Envelope bounds from Coulomb and oscillator tangents

(a) A particle in three dimensions has H = −∇² + V with V = r/2 + √r/2 (ħ²/2m = 1). E(n, ℓ) is the level with n radial nodes and angular momentum ℓ. Enclose E(0, 8), E(1, 0) and E(1, 2).
(b) As in (a), with V = 2r + √r/2.
(c) As in (a), with V = 4r + √r/2.

Bounds are rounded outwards (lower ones down, upper ones up). Percentage gaps come from the rounded numbers as printed.

(a) Here V′ = 1/2 + 1/(4√r), and
  (r²V′)′ = r + 3√r/8 ≥ 0
  (V′/r)′ = −1/(2r²) − 3/(8r^(5/2)) ≤ 0
So V is convex in −1/r and concave in r². It lies above each tangent A − Z/r, with levels A − Z²/(2n + 2ℓ + 2)², and below each tangent B + ω²r², with levels B + ω(4n + 2ℓ + 3).

E(0, 8). The best Coulomb contact solves r³V′ = 162, near r = 6.47. At r = 1681/256, Z = r²V′ = 3377129/131072 and A = V + rV′ = 2173/256, so E ≥ 2173/256 − (3377129/2359296)² > 6.43. For the oscillator r³V′ = 361/2 near 6.71. At r = 169/25, ω² = V′/(2r) = 775/17576 and B = V − rV′/2 = 533/200, so E ≤ 533/200 + 19√(775/17576) < 6.66.

E(1, 0). The best Coulomb contact solves r³V′ = 8, near r = 2.29. At r = 9/4, Z = r²V′ = 27/8 and A = V + rV′ = 27/8, so E ≥ 27/8 − (27/32)² = 2727/1024 > 2.66. For the oscillator r³V′ = 49/2 near 3.38. At r = 49/16, ω² = V′/(2r) = 36/343 and B = V − rV′/2 = 91/64, so E ≤ 91/64 + 7√(36/343) = 91/64 + 6√7/7 < 3.69.

E(1, 2). The best Coulomb contact solves r³V′ = 32, near r = 3.70. At r = 225/64, Z = r²V′ = 64125/8192 and A = V + rV′ = 315/64, so E ≥ 315/64 − (64125/65536)² > 3.96. For the oscillator r³V′ = 121/2 near 4.61. At r = 81/16, ω² = V′/(2r) = 44/729 and B = V − rV′/2 = 135/64, so E ≤ 135/64 + 11√(44/729) < 4.82.

The bounds, and their gap as a share of the state's kinetic energy, are
level | lower | upper | numerical (uncertified) | kinetic energy (uncertified) | gap
E(0, 8) | 6.43 | 6.66 | 6.594 | 1.98 | 12%
E(1, 0) | 2.66 | 3.69 | 3.452 | 1.01 | 102%
E(1, 2) | 3.96 | 4.82 | 4.592 | 1.36 | 63%

(b) Here V′ = 2 + 1/(4√r), and
  (r²V′)′ = 4r + 3√r/8 ≥ 0
  (V′/r)′ = −2/r² − 3/(8r^(5/2)) ≤ 0
So V is convex in −1/r and concave in r².

E(0, 8). The best Coulomb contact solves r³V′ = 162, near r = 4.24. At r = 625/144, Z = r²V′ = 828125/20736 and A = V + rV′ = 2725/144, so E ≥ 2725/144 − (828125/373248)² > 14.00. For the oscillator r³V′ = 361/2 near 4.40. At r = 289/64, ω² = V′/(2r) = 1152/4913 and B = V − rV′/2 = 85/16, so E ≤ 85/16 + 19√(1152/4913) < 14.52.

E(1, 0). The best Coulomb contact solves r³V′ = 8, near r = 1.54. At r = 25/16, Z = r²V′ = 1375/256 and A = V + rV′ = 115/16, so E ≥ 115/16 − (1375/1024)² > 5.38. For the oscillator r³V′ = 49/2 near 2.24. At r = 9/4, ω² = V′/(2r) = 13/27 and B = V − rV′/2 = 45/16, so E ≤ 45/16 + 7√(13/27) = 45/16 + 7√39/9 < 7.67.

E(1, 2). The best Coulomb contact solves r³V′ = 32, near r = 2.46. At r = 64/25, Z = r²V′ = 8832/625 and A = V + rV′ = 286/25, so E ≥ 286/25 − (1104/625)² > 8.31. For the oscillator r³V′ = 121/2 near 3.04. At r = 25/9, ω² = V′/(2r) = 387/1000 and B = V − rV′/2 = 245/72, so E ≤ 245/72 + 11√(387/1000) < 10.25.

The bounds, and their gap as a share of the state's kinetic energy, are
level | lower | upper | numerical (uncertified) | kinetic energy (uncertified) | gap
E(0, 8) | 14.00 | 14.52 | 14.376 | 4.62 | 11%
E(1, 0) | 5.38 | 7.67 | 7.195 | 2.28 | 100%
E(1, 2) | 8.31 | 10.25 | 9.776 | 3.12 | 62%

(c) Here V′ = 4 + 1/(4√r), and
  (r²V′)′ = 8r + 3√r/8 ≥ 0
  (V′/r)′ = −4/r² − 3/(8r^(5/2)) ≤ 0
So V is convex in −1/r and concave in r².

E(0, 8). The best Coulomb contact solves r³V′ = 162, near r = 3.40. At r = 121/36, Z = r²V′ = 121121/2592 and A = V + rV′ = 2035/72, so E ≥ 2035/72 − (121121/46656)² > 21.52. For the oscillator r³V′ = 361/2 near 3.52. At r = 121/36, ω² = V′/(2r) = 819/1331 and B = V − rV′/2 = 1067/144, so E ≤ 1067/144 + 19√(819/1331) < 22.32.

E(1, 0). The best Coulomb contact solves r³V′ = 8, near r = 1.24. At r = 49/36, Z = r²V′ = 20237/2592 and A = V + rV′ = 847/72, so E ≥ 847/72 − (20237/10368)² > 7.95. For the oscillator r³V′ = 49/2 near 1.80. At r = 16/9, ω² = V′/(2r) = 603/512 and B = V − rV′/2 = 73/18, so E ≤ 73/18 + 7√(603/512) < 11.66.

E(1, 2). The best Coulomb contact solves r³V′ = 32, near r = 1.97. At r = 49/25, Z = r²V′ = 40131/2500 and A = V + rV′ = 1673/100, so E ≥ 1673/100 − (40131/20000)² > 12.70. For the oscillator r³V′ = 121/2 near 2.44. At r = 9/4, ω² = V′/(2r) = 25/27 and B = V − rV′/2 = 81/16, so E ≤ 81/16 + 11√(25/27) = 81/16 + 55√3/9 < 15.65.

The bounds, and their gap as a share of the state's kinetic energy, are
level | lower | upper | numerical (uncertified) | kinetic energy (uncertified) | gap
E(0, 8) | 21.52 | 22.32 | 22.095 | 7.21 | 11%
E(1, 0) | 7.95 | 11.66 | 10.931 | 3.54 | 105%
E(1, 2) | 12.70 | 15.65 | 14.936 | 4.85 | 61%